Certified correlations of a spin-½ Heisenberg strip with two sites and two triangles per cell

Each cell n ∈ ℤ has spins aₙ and bₙ of length ½ (ħ = 1), and

H = Σₙ [−aₙ·bₙ − bₙ·aₙ₊₂ − aₙ·aₙ₊₁ + 1.5 aₙ·aₙ₊₂].

Bound the mean of O = aₙ·bₙ, averaged over n, in every ground state, and then other correlations.

Bounds, including those on probabilities, are rounded outwards (lower ones down, upper ones up). Widths and probabilities come from the printed bounds.

The spectrum of O runs from −0.75 to 0.25. A matrix-product state of bond dimension χ = 48 has energy at most U = −0.7587 per cell. A ground state of H is a trial state for H + tΣₙO, so if that operator's energy is at least L(t), then t⟨O⟩ ≥ L(t) − U.

For t = 2, that operator is the sum of the translates of

K = a₁·b₁ − b₁·a₃ − 0.65 a₁·a₂ − 0.35 a₂·a₃ + 1.5 a₁·a₃.

The cluster also holds b₂, which this operator leaves free but the sectors count. The sectors of K begin at −1.537 for total spin ½, −1.537 for 3/2 and 0.125 for 5/2. So ⟨O⟩ ≥ (−1.537 + 0.7587)/2 ≥ −0.390.

Averaged over translations, any state's density matrix on the consecutive sites a₁, b₁, a₂, b₂, a₃, b₃, a₄, b₄, a₅, b₅ (written a₁…b₅) has equal marginals on its first and last eight spins. Minimizing the energy over all such matrices, at round values of t picked with hindsight from the optimization below, gives:

t | L(t) | ⟨O⟩
−5 | −1.809 | ≤ 0.211
−2 | −1.126 | ≤ 0.184
−1 | −0.963 | ≤ 0.205
0.2 | −0.8392 | ≥ −0.403
0.5 | −0.829 | ≥ −0.141
1 | −0.929 | ≥ −0.171

With t optimized for each side, and shown rounded, the interval closes as follows. Each row rests on separate certificates, which are not printed. Widths are fractions of the operator's spectral range.

best cluster tried of each length, by L(0) | L(0) | best t (lower, upper) | ⟨O⟩ | width | time
a₁…a₃ | −1.12501 | 1.81, −7.0 | −0.388 to 0.236 | 62% | 0.04 s
a₁…b₃ | −1.12501 | 1.81, −6.9 | −0.384 to 0.234 | 62% | 0.05 s
a₁…a₄ | −1.12501 | 1.82, −6.8 | −0.381 to 0.234 | 62% | 0.06 s
a₁…b₄ | −1.12501 | 1.82, −6.8 | −0.381 to 0.234 | 62% | 0.09 s
a₁…a₅ | −0.855 | 0.6107, −1.7956 | −0.131 to 0.187 | 32% | 0.2 s
a₁…b₅ | −0.853 | 0.573, −2.05 | −0.126 to 0.184 | 31% | 0.6 s

Without any U, a₁…b₅ allows −0.75 to 0.25; with U = −0.49999 (χ = 1), −0.396 to 0.25; with U = −0.612 (χ = 2), −0.316 to 0.240; with U = −0.725 (χ = 4), −0.182 to 0.198; with U = −0.746 (χ = 8), −0.148 to 0.190.

The same method bounds other means. The last two columns, from the density matrix that gives L(0) and from the trial state, are uncertified.

operator | spectral range | proved on a₁…b₅ | width | at L(0) | trial state
aₙ·bₙ | 1 | −0.126 to 0.184 | 31% | 0.074 | 0.074
bₙ·aₙ₊₂ | 1 | −0.114 to 0.185 | 30% | 0.069 | 0.074
aₙ·aₙ₊₁ | 1 | −0.050 to 0.096 | 15% | 0.032 | 0.034
aₙ·aₙ₊₂ | 1 | −0.500 to −0.293 | 21% | −0.451 | −0.384
bₙ·aₙ₊₁ | 1 | −0.255 to 0.234 | 49% | 0.059 | 0.052
bₙ·bₙ₊₁ | 1 | −0.468 to 0.25 | 72% | 0.227 | 0.231
aₙ·bₙ₊₁ | 1 | −0.328 to 0.205 | 53% | 0.057 | 0.039
bₙ·bₙ₊₂ | 1 | −0.501 to 0.25 | 75% | 0.241 | 0.232
aₙ·bₙ₊₂ | 1 | −0.339 to 0.177 | 52% | 0.044 | 0.005

These averages over n have consequences. The spins aₙ and aₙ₊₂ are entangled for at least some n, as −0.293 < −0.25, the limit for separable states, and form a singlet with mean probability 54.3 to 75.0%. The signs of ⟨aₙ·bₙ⟩, ⟨bₙ·aₙ₊₂⟩, ⟨aₙ·aₙ₊₁⟩, ⟨bₙ·aₙ₊₁⟩, ⟨bₙ·bₙ₊₁⟩, ⟨aₙ·bₙ₊₁⟩, ⟨bₙ·bₙ₊₂⟩ and ⟨aₙ·bₙ₊₂⟩ stay open.